Choosing operators to bound an observable: one C–N σ bond and one N–H σ bond of formamidine with the three bonds at N1 each 16° out of plane

Formamidine (CH₄N₂, SMILES NC=N, with its heavy atoms numbered from the left), with the three bonds at N1 each 16° out of plane. Bond lengths in Å: N1–C 1.36; N1–H4 1.01. We keep 4 electrons in 4 delocalized RHF/cc-pVDZ orbitals, named by their main parts, and freeze the other 20. Filled in the mean field: 1 = σ(N1–C) + σ(N1–H4), 2 = σ(N1–C) − σ(N1–H4). Empty: 3 = σ*(N1–H4), 4 = σ*(N1–C).

Let a_p and b_p remove an up and a down electron from orbital p, and E_pq = a_p†a_q + b_p†b_q. Then H = Σ h_pq E_pq + ½ Σ (pq|rs) (E_pq E_rs − δ_qr E_ps) is defined by these rounded integrals, with h_pq = h_qp and (pq|rs) = (qp|rs) = (rs|pq). Any others are set to zero. That can drop small repulsion integrals, apart from their mean field, which we add to h. With that and the rounding, this H is only a model of the active space. Energies are in millihartree.
h11 = −2856, h22 = −2396, h33 = −1510, h44 = −1401, h12 = 1, h13 = −246, h14 = −185, h23 = 171, h24 = −146, h34 = 2
(11|11) = 725, (11|22) = 604, (11|33) = 560, (11|44) = 625, (22|22) = 616, (22|33) = 577, (22|44) = 543, (33|33) = 638, (33|44) = 459, (44|44) = 669
(12|12) = 140, (13|13) = 82, (14|14) = 92, (23|23) = 107, (24|24) = 91, (34|34) = 39
(11|12) = 35, (11|13) = 101, (11|14) = 64, (11|23) = −69, (11|24) = 32, (11|34) = 29, (22|12) = −36, (22|13) = 52, (22|14) = 52, (22|23) = −40, (22|24) = 58, (22|34) = −28, (33|12) = −100, (33|13) = 51, (33|14) = 76, (33|23) = 15, (33|24) = 49, (33|34) = −44, (44|12) = 101, (44|13) = 62, (44|14) = 13, (44|23) = −98, (44|24) = 26, (44|34) = 34
(12|13) = −6, (12|14) = −24, (12|23) = −42, (12|24) = −16, (12|34) = 44, (13|14) = 41, (13|23) = −65, (13|24) = 41, (13|34) = 13, (14|24) = 67, (14|34) = −16, (23|24) = −38, (23|34) = −15, (24|34) = −31

E₀ is the lowest energy of this finite-basis H for 4 electrons with total spin 0. ⟨H⟩ is linear in the moments γ_pq = ⟨E_pq⟩ and Γ(pq|rs) = ⟨E_pq E_rs⟩ − δ_qr γ_ps, the spin-free one- and two-electron reduced density matrices (RDMs). As H is real, we can take the state to be real, with γ_pq = γ_qp and Γ(pq|rs) = Γ(rs|pq) = Γ(qp|sr). Minimizing ⟨H⟩ over all values of the moments that meet a chosen set of necessary conditions is a semidefinite program, and gives a lower bound (the variational 2-RDM method, or bootstrap).

Our operators are the excitations E_pq, the triplet excitations M_pq = √6 b_p†a_q, the singlet pairs S_pq = b_q a_p + b_p a_q, the triplet pairs T_pq = √6 a_q a_p, the hole pairs S† and T†, and c_p = √2 a_p and c†. The square roots only clear fractions. Averaging a state over all directions of its spin leaves γ and Γ unchanged, so we always do so, for trial states too. Then γ and Γ determine the averages of our operators' products. Normal ordering gives
⟨E_pq†E_rs⟩ = δ_pr γ_qs + Γ(qp|rs)
⟨M_pq†M_rs⟩ = 3δ_pr γ_qs − Γ(qp|rs) − 2Γ(qs|rp)
⟨S_pq†S_rs⟩ = Γ(pr|qs) + Γ(ps|qr)
For holes, add 2δ_pq w_rs + 2δ_rs w_pq − δ_ps w_rq − δ_rq w_ps to each Γ(pq|rs), where w = δ − γ.

The N-representability conditions that we impose are:
- Sum rules, two for the number of electrons and one for the total spin: Σ γ_pp = 4, Σ_r Γ(pq|rr) = 3γ_pq and Σ_r Γ(pr|rq) = 0.
- Box bounds: 0 ≤ γ_pp ≤ 2, 0 ≤ Γ(pp|qq) ≤ 4, and any other γ is within ±1 and Γ within ±2.
- ⟨A†A⟩ ≥ 0 for each single operator A above.
- The square O†O has ⟨O†O⟩ ≥ 0 for every real combination O of the operators in a chosen basis, so that their moment matrix ⟨A†B⟩ is positive semidefinite. It has a block for each type of operator, and the constant 1 counts as type E. Complete blocks give the P (S, T), Q (S†, T†) and G (E, M) conditions.

This H is small enough to diagonalize, so we do that first. To make a trial state, we take the main kets of the exact lowest state, and optimize and round their amplitudes. This trial state, which we don't normalize, gives an upper bound. In its kets, pq creates the singlet pair a_p†b_q† + a_q†b_p†, and pp creates a_p†b_p†.
ψ = 500|11 22⟩ − 31|11 33⟩ − 21|11 44⟩ − 17|12 33⟩ − 17|22 44⟩ − 16|22 33⟩ + 15|12 44⟩ + 10|11 34⟩ − 8|13 24⟩ − 8|22 34⟩ + 3|33 44⟩ − 2|14 23⟩
Its energy is U ≈ −7056.855, and its correlation energy, counted from its first ket, is 30. The orbitals hold 1.99, 1.98, 0.02 and 0.01 electrons. By the gap we mean U minus the lower bound, and by a gain or loss a rise or fall of the lower bound. We also solve with complete blocks beforehand, and use that bound and E₀ to judge our progress and decide when to stop.

We want to bound X = γ11 in the lowest state with this number and spin. It is the number of electrons in orbital 1, and is 1.9897 in ψ. That lowest state has ⟨H⟩ ≤ U, so we add that to the conditions, and find the least and the greatest X that they allow. We start from 32 operators, add 2 by a greedy search for the energy's bound, and drop 7 that add little to it. That gives this basis:
Complete blocks: S, T†
Block E: E13, E42
Block S†: all but S23†

We first find the interval that complete blocks allow, so that we can stop if ours gets nearly as narrow. At each step we look for single operators or groups of up to three that would rule out the solution at either end, and shortlist them by cheap estimates that use ψ. We try each candidate by solving for both ends again, and keep the one that narrows the interval most per operator. Those that we show or work through are picked afterwards: the winner, the best for each end and for the energy, and a sample that favours the better ones. We give each with the lowest eigenvalue that its block would have at each end's solution, and with what it would gain for the energy's own lower bound. The ends are rounded outwards, and their rises and falls follow from the rounded ends. Choices are made before rounding, and ties or very near ties are broken arbitrarily. Gains, losses and computed bounds follow from the rounded gaps, so a very small gain or loss shows as zero. Moments, matrix entries, weights and other diagnostics are each rounded from unrounded values, so they can disagree in the last digits, or show as zero when small. Numbers are computed in floating point unless they are called proved. Proved bounds are also rounded outwards, and the proof rounds U up. By the minimizer we mean the optimal moments, taken near their analytic centre if they aren't unique.

Step 1. Now 1.9206 ≤ X ≤ 1.9984, and the gap is 24.02. We try 23 candidates, and show 10.
The solution with the least X has Γ(14|23) = 0.46 (0.02 in ψ; coefficient 0 in ⟨H⟩). For A = E23, B = E24 and C = E41,
⟨A†A⟩ = γ33 + Γ(23|32) = 0.05
⟨A†B⟩ = γ34 + Γ(23|42) = 0.00, ⟨B†B⟩ = γ44 + Γ(24|42) = 0.05
⟨A†C⟩ = Γ(14|23) = 0.46, ⟨B†C⟩ = Γ(14|24) = −0.13, ⟨C†C⟩ = γ11 + Γ(14|41) = 1.92
So O = A − 0.3B − 0.3C has ⟨O†O⟩ = −0.072, against 0.17 in ψ.
add | eigenvalue at the least X | at the greatest | rise of the least X | fall of the greatest | gain for the energy
1 | −0.0014 | 0 | 0.0002 | 0.0000 | 0.07
E11 | −0.0019 | 0 | 0.0002 | 0.0000 | 0.08
E14 | −0.016 | −0.00077 | 0.0030 | 0.0001 | 2.16
E14, E24, E31 | −0.14 | −0.0051 | 0.0250 | 0.0004 | 8.18
E23, E24, E41 | −0.14 | −0.0031 | 0.0205 | 0.0001 | 6.49
E24, E31 | −0.12 | −0.0043 | 0.0190 | 0.0001 | 4.08
E32 | −0.012 | −0.00058 | 0.0028 | 0.0002 | 1.82
E43 | −0.00074 | −0.00046 | 0.0002 | 0.0000 | 0.04
M13, M21 | −0.088 | −0.023 | 0.0005 | 0.0000 | 0.01
S23† | −0.11 | −0.025 | 0.0051 | 0.0000 | 0.03
We keep E24 and E31.

Step 2. Now 1.9396 ≤ X ≤ 1.9983, and the gap is 19.94. We try 21 candidates, and show 7.
The solution with the least X has Γ(13|24) = −0.28 (−0.06 in ψ; coefficient 82 in ⟨H⟩, counting every term with this moment). For A = E24, B = E31 and C = E32,
⟨A†A⟩ = γ44 + Γ(24|42) = 0.0478
⟨A†B⟩ = Γ(13|24) = −0.282, ⟨B†B⟩ = γ11 + Γ(13|31) = 1.94
⟨A†C⟩ = Γ(23|24) = 0.142, ⟨B†C⟩ = γ12 + Γ(13|32) = 0.00, ⟨C†C⟩ = γ22 + Γ(23|32) = 1.91
So O = A + 0.14B − 0.07C has ⟨O†O⟩ = −0.0037, against 0.035 in ψ.
add | at the least | at the greatest | rise | fall | energy
1 | −0.00020 | 0 | 0.0001 | 0.0000 | 0.01
E12 | −0.00056 | −0.000016 | 0.0001 | 0.0000 | 0.01
E14, E23, E32 | −0.15 | −0.0092 | 0.0224 | 0.0011 | 11.83
E22 | −0.00032 | −0.000001 | 0.0001 | 0.0000 | 0.02
E23, E32 | −0.075 | −0.0049 | 0.0179 | 0.0006 | 9.29
E32 | −0.019 | −0.0015 | 0.0042 | 0.0003 | 2.24
M12, M21 | 0.026 | −0.00088 | 0.0000 | 0.0001 | 0.00
We keep E23 and E32.

Step 3. Now 1.9575 ≤ X ≤ 1.9977, and the gap is 10.65. We try 20 candidates, and show 9.
The solution with the least X has Γ(14|23) = 0.241 (0.02 in ψ; coefficient 0 in ⟨H⟩), Γ(23|32) = −0.021 (−0.005 in ψ; coefficient 107 in ⟨H⟩), γ11 = 1.96, γ22 = 1.97, γ33 = 0.043, Γ(14|32) = −0.01, Γ(14|41) = −0.01 and Γ(23|23) = −0.166. For O = E23 + 0.1 E32 − 0.1 E41,
⟨O†O⟩ = [γ33 + Γ(23|32)] + 0.01[γ22 + Γ(23|32)] + 0.01[γ11 + Γ(14|41)] + 0.2Γ(23|23) − 0.2Γ(14|23) − 0.02Γ(14|32) = 0.022 + 0.019 + 0.020 − 0.033 − 0.048 + 0.000 = −0.020, against 0.023 in ψ.
add | at the least | at the greatest | rise | fall | energy
E12 | −0.00034 | −0.00031 | 0.0001 | 0.0000 | 0.01
E14, E41 | −0.087 | −0.010 | 0.0149 | 0.0016 | 6.40
E33 | −0.0040 | −0.000071 | 0.0006 | 0.0000 | 0.16
E41 | −0.045 | −0.0029 | 0.0105 | 0.0005 | 4.21
E44 | −0.0038 | −0.00062 | 0.0002 | 0.0000 | 0.08
M11, M31, M44 | −0.011 | 0.0001 | 0.0005 | 0.0000 | 0.36
M12, M21 | 0.012 | −0.0012 | 0.0000 | 0.0000 | 0.00
M13, M21 | −0.074 | −0.066 | 0.0001 | 0.0001 | 0.04
S23† | −0.082 | −0.054 | 0.0015 | 0.0002 | 0.17
We keep E41, which moves an electron from σ(N1–C) + σ(N1–H4) to σ*(N1–C).

Step 4. Now 1.9680 ≤ X ≤ 1.9972, and the gap is 6.44. We try 18 candidates, and show 10.
The solution with the least X has Γ(12|13) = 0.068 (0.00 in ψ; coefficient −12 in ⟨H⟩), γ11 = 1.97, γ33 = 0.03, Γ(12|21) = −1.95 and Γ(13|31) = −0.01. For O = E13 − E21,
⟨O†O⟩ = [γ33 + Γ(13|31)] + [γ11 + Γ(12|21)] − 2Γ(12|13) = 0.020 + 0.020 − 0.136 = −0.096, against 0.028 in ψ.
add | at the least | at the greatest | rise | fall | energy
E11 | −0.0044 | −0.0022 | 0.0006 | 0.0001 | 0.21
E12 | −0.00013 | −0.00030 | 0.0000 | 0.0000 | 0.05
E14 | −0.013 | −0.0050 | 0.0044 | 0.0011 | 2.19
E21 | −0.059 | −0.024 | 0.0009 | 0.0001 | 0.39
E22 | −0.0044 | −0.0022 | 0.0006 | 0.0001 | 0.21
E44 | −0.0063 | −0.00091 | 0.0002 | 0.0000 | 0.17
M11, M22 | −0.0086 | −0.00013 | 0.0005 | 0.0000 | 0.13
M12, M23, M33 | −0.014 | −0.0043 | 0.0006 | 0.0003 | 0.30
M12, M33 | 0.0036 | −0.0034 | 0.0000 | 0.0002 | 0.01
M22, M23, M33 | −0.025 | −0.00088 | 0.0008 | 0.0000 | 0.11
We keep E14, which moves an electron from σ*(N1–C) to σ(N1–C) + σ(N1–H4).

Step 5. Now 1.9724 ≤ X ≤ 1.9961, and the gap is 4.25. We try 17 candidates, and show 9.
The solution with the greatest X has Γ(11|22) = 3.969 (3.949 in ψ) and Γ(12|44) = −0.002 (−0.009 in ψ; coefficient 202 in ⟨H⟩). For A = M12, B = M44 and C = M21,
⟨A†A⟩ = 3γ22 − 2Γ(11|22) − Γ(12|21) = 0.003
⟨A†B⟩ = −Γ(12|44) − 2Γ(14|42) = −0.0043, ⟨B†B⟩ = 3γ44 − 3Γ(44|44) = 0.001
⟨A†C⟩ = −3Γ(12|12) = −0.013, ⟨B†C⟩ = −Γ(12|44) − 2Γ(14|42) = −0.004, ⟨C†C⟩ = 3γ11 − 2Γ(11|22) − Γ(12|21) = 0.033
So O = A + 0.8B + 0.4C has ⟨O†O⟩ = −0.011, against 0.0082 in ψ.
add | at the least | at the greatest | rise | fall | energy
1 | −0.0021 | −0.00068 | 0.0004 | 0.0000 | 0.14
E11 | −0.0030 | −0.00075 | 0.0006 | 0.0000 | 0.17
E21 | −0.057 | −0.025 | 0.0011 | 0.0002 | 0.52
E44 | −0.0066 | −0.0014 | 0.0004 | 0.0000 | 0.17
M11, M22 | −0.0072 | −0.00048 | 0.0008 | 0.0000 | 0.18
M12, M21, M33 | −0.013 | −0.0063 | 0.0005 | 0.0003 | 0.50
M12, M21, M44 | −0.012 | −0.0064 | 0.0005 | 0.0003 | 0.45
M13, M21 | −0.14 | −0.072 | 0.0006 | 0.0001 | 0.25
S23† | −0.12 | −0.059 | 0.0011 | 0.0002 | 0.37
We keep E21, which moves an electron from σ(N1–C) + σ(N1–H4) to σ(N1–C) − σ(N1–H4).

Step 6. Now 1.9735 ≤ X ≤ 1.9959, and the gap is 3.73. We try 16 candidates, and show 9.
The solution with the least X has γ11 = 1.974 (1.990 in ψ). For A = M22 and B = M11,
⟨A†A⟩ = 3γ22 − 3Γ(22|22) = 0
⟨A†B⟩ = −Γ(11|22) − 2Γ(12|21) = −0.0061, ⟨B†B⟩ = 3γ11 − 3Γ(11|11) = 0.002
So O = A + 0.9B has ⟨O†O⟩ = −0.0094, against 0.0032 in ψ.
add | at the least | at the greatest | rise | fall | energy
1 | −0.0057 | −0.0016 | 0.0012 | 0.0002 | 0.41
E11 | −0.0060 | −0.0016 | 0.0013 | 0.0002 | 0.41
E22 | −0.0058 | −0.0016 | 0.0012 | 0.0002 | 0.40
E43 | −0.0010 | −0.000029 | 0.0001 | 0.0000 | 0.01
E44 | −0.00020 | −0.000084 | 0.0001 | 0.0000 | 0.03
M11, M13, M22 | −0.0080 | −0.00085 | 0.0007 | 0.0001 | 0.21
M11, M22 | −0.0053 | −0.00072 | 0.0005 | 0.0001 | 0.11
M22, M23, M33 | −0.011 | −0.0019 | 0.0008 | 0.0001 | 0.28
S23† | −0.0070 | −0.00067 | 0.0004 | 0.0001 | 0.02
We keep E11, which counts the electrons in σ(N1–C) + σ(N1–H4).

Step 7. Now 1.9748 ≤ X ≤ 1.9957, and the gap is 3.32. We try 16 candidates, and show 9.
The solution with the least X has Γ(12|23) = 0.018 (0.000 in ψ; coefficient −84 in ⟨H⟩) and γ13 = −0.016 (0.000 in ψ; coefficient −492 in ⟨H⟩). For A = S12†, B = S23†, C = S33† and D = S44†,
⟨A†A⟩ = 2 − γ11 − γ22 + Γ(11|22) + Γ(12|21) = 0.0164
⟨A†B⟩ = −γ13 + Γ(12|23) + Γ(13|22) = 0.0053, ⟨B†B⟩ = 2 − γ22 − γ33 + Γ(22|33) + Γ(23|32) = 0.0002
⟨A†C⟩ = 2Γ(13|23) = 0.183, ⟨B†C⟩ = −2γ23 + 2Γ(23|33) = −0.012, ⟨C†C⟩ = 4 − 4γ33 + 2Γ(33|33) = 3.95
⟨A†D⟩ = 2Γ(14|24) = −0.17, ⟨B†D⟩ = 2Γ(24|34) = 0.00, ⟨C†D⟩ = 2Γ(34|34) = 0.01, ⟨D†D⟩ = 4 − 4γ44 + 2Γ(44|44) = 3.96
So O = A − B − 0.05C + 0.04D has ⟨O†O⟩ = −0.011, against 0.0084 in ψ.
add | at the least | at the greatest | rise | fall | energy
E12, E34, E43 | −0.0073 | −0.0040 | 0.0007 | 0.0003 | 0.35
E33 | −0.00035 | −0.000032 | 0.0000 | 0.0000 | 0.01
E33, E44 | −0.0022 | −0.000053 | 0.0003 | 0.0000 | 0.03
E34 | −0.00038 | −0.000043 | 0.0000 | 0.0000 | 0.00
E44 | −0.00039 | −0.000027 | 0.0000 | 0.0000 | 0.01
M12, M21, M33 | −0.0034 | −0.0073 | 0.0000 | 0.0004 | 0.19
M12, M21, M44 | −0.0027 | −0.0074 | 0.0000 | 0.0004 | 0.17
M12, M43, M44 | 0.0008 | −0.0043 | 0.0000 | 0.0003 | 0.06
S23† | −0.0078 | −0.00059 | 0.0004 | 0.0000 | 0.03
We keep S23†, which puts a singlet pair into σ(N1–C) − σ(N1–H4) and σ*(N1–H4).

Step 8. Now 1.9752 ≤ X ≤ 1.9957, and the gap is 3.29. We try 14 candidates, and show 8.
The solution with the least X has γ11 = 1.975 (1.990 in ψ). For A = M22 and B = M11,
⟨A†A⟩ = 3γ22 − 3Γ(22|22) = 0
⟨A†B⟩ = −Γ(11|22) − 2Γ(12|21) = −0.0058, ⟨B†B⟩ = 3γ11 − 3Γ(11|11) = 0.003
So O = A + 0.8B has ⟨O†O⟩ = −0.0074, against 0.0033 in ψ.
add | at the least | at the greatest | rise | fall | energy
1 | −0.00010 | −0.000022 | 0.0000 | 0.0000 | 0.01
E12, E34, E43 | −0.0067 | −0.0041 | 0.0007 | 0.0003 | 0.34
E22 | −0.00024 | −0.000014 | 0.0001 | 0.0000 | 0.00
E33 | −0.000090 | −0.000007 | 0.0001 | 0.0000 | 0.01
M11, M22 | −0.0046 | −0.0011 | 0.0006 | 0.0001 | 0.09
M12, M21, M44 | −0.0069 | −0.0075 | 0.0001 | 0.0004 | 0.19
M12, M44 | −0.00076 | −0.0034 | 0.0000 | 0.0002 | 0.05
M33, M44 | −0.0045 | −0.0011 | 0.0005 | 0.0001 | 0.09
We keep M11 and M22.

Step 9. Now 1.9758 ≤ X ≤ 1.9956, and the gap is 3.20. We try 23 candidates, and show 8.
The solution with the least X has Γ(34|43) = −0.013 (0.001 in ψ; coefficient 39 in ⟨H⟩) and γ11 = 1.976 (1.990 in ψ). For A = E34, B = E12, C = E21 and D = E43,
⟨A†A⟩ = γ44 + Γ(34|43) = 0.007
⟨A†B⟩ = Γ(12|43) = −0.006, ⟨B†B⟩ = γ22 + Γ(12|21) = 0.012
⟨A†C⟩ = Γ(12|34) = 0.004, ⟨B†C⟩ = Γ(12|12) = 0.009, ⟨C†C⟩ = γ11 + Γ(12|21) = 0.010
⟨A†D⟩ = Γ(34|34) = 0.008, ⟨B†D⟩ = Γ(12|34) = 0.004, ⟨C†D⟩ = Γ(12|43) = −0.006, ⟨D†D⟩ = γ33 + Γ(34|43) = 0.012
So O = A + 0.9B − 0.9C − 0.8D has ⟨O†O⟩ = −0.027, against 0.012 in ψ.
add | at the least | at the greatest | rise | fall | energy
1 | −0.000018 | −0.000019 | 0.0000 | 0.0000 | 0.00
E12, E22, E43 | −0.0043 | −0.0011 | 0.0006 | 0.0001 | 0.24
E12, E34, E43 | −0.0080 | −0.0031 | 0.0011 | 0.0002 | 0.38
E33 | −0.00015 | −0.000013 | 0.0001 | 0.0000 | 0.02
E43 | −0.00036 | −0.000009 | 0.0001 | 0.0000 | 0.01
M12, M21 | −0.0017 | −0.0024 | 0.0000 | 0.0001 | 0.05
M12, M21, M33 | −0.010 | −0.0064 | 0.0003 | 0.0004 | 0.32
M34 | −0.00068 | −0.000002 | 0.0001 | 0.0000 | 0.01
We keep E12, E34 and E43.

Step 10. Now 1.9769 ≤ X ≤ 1.9954, and the gap is 2.818. We try 24 candidates, and show 7.
The solution with the greatest X has Γ(11|22) = 3.968 (3.949 in ψ) and Γ(12|33) = 0.005 (0.013 in ψ; coefficient −200 in ⟨H⟩). For A = M12, B = M33 and C = M21,
⟨A†A⟩ = 3γ22 − 2Γ(11|22) − Γ(12|21) = 0.002
⟨A†B⟩ = −Γ(12|33) − 2Γ(13|32) = 0.0039, ⟨B†B⟩ = 3γ33 − 3Γ(33|33) = 0.002
⟨A†C⟩ = −3Γ(12|12) = −0.010, ⟨B†C⟩ = −Γ(12|33) − 2Γ(13|32) = 0.004, ⟨C†C⟩ = 3γ11 − 2Γ(11|22) − Γ(12|21) = 0.031
So O = A − 0.8B + 0.4C has ⟨O†O⟩ = −0.0086, against 0.0082 in ψ.
add | at the least | at the greatest | rise | fall | energy
1, E44 | −0.00064 | −0.000063 | 0.0002 | 0.0001 | 0.051
E33, E44 | −0.0012 | −0.00012 | 0.0003 | 0.0001 | 0.063
E44 | −0.000074 | −0.000019 | 0.0000 | 0.0000 | 0.017
M12, M21, M33 | −0.0023 | −0.0054 | 0.0000 | 0.0004 | 0.162
M31 | −0.00027 | −0.000005 | 0.0000 | 0.0000 | 0.007
M32 | −0.000028 | −0.000029 | 0.0000 | 0.0000 | 0.003
M43 | −0.000063 | −0.000001 | 0.0000 | 0.0000 | 0.000
We keep E33 and E44.

We have added 16 operators. We stop here to keep the program small. A greedy search for the energy's bound, in which we allow larger groups, would have added E11, E12, E14, E21, E23, E24, E31, E32, E34, E41, E43, M33 and M44 instead. It takes two more steps, which we undo because they gain less per operator than this search's threshold for a last step, about 1.5% of the gap. For X the threshold was 0.4% of the interval's width, so the comparison isn't on equal terms.
basis | least X | greatest X | energy's gap
chosen for X | 1.9772 | 1.9953 | 2.755
chosen for the energy | 1.9765 | 1.9954 | 2.830
complete | 1.9834 | 1.9930 | 0.757

For a proof, we bound H + fX from below with our basis, where 1/|f| is about the multiplier of the energy condition at each end. The certificates, rounded to rational numbers and verified in exact arithmetic, prove that in every state with this number and spin:
⟨H⟩ + 440X ≥ −6186.88, so ⟨H⟩ ≤ −7056.85 gives X ≥ 1.9772.
⟨H⟩ − 990X ≥ −9032.19, so ⟨H⟩ ≤ −7056.85 gives X ≤ 1.9953.
So we have proved 1.9772 ≤ X ≤ 1.9953 in the lowest state of this H with this number and spin. The exact state from our earlier diagonalization has X ≈ 1.9896.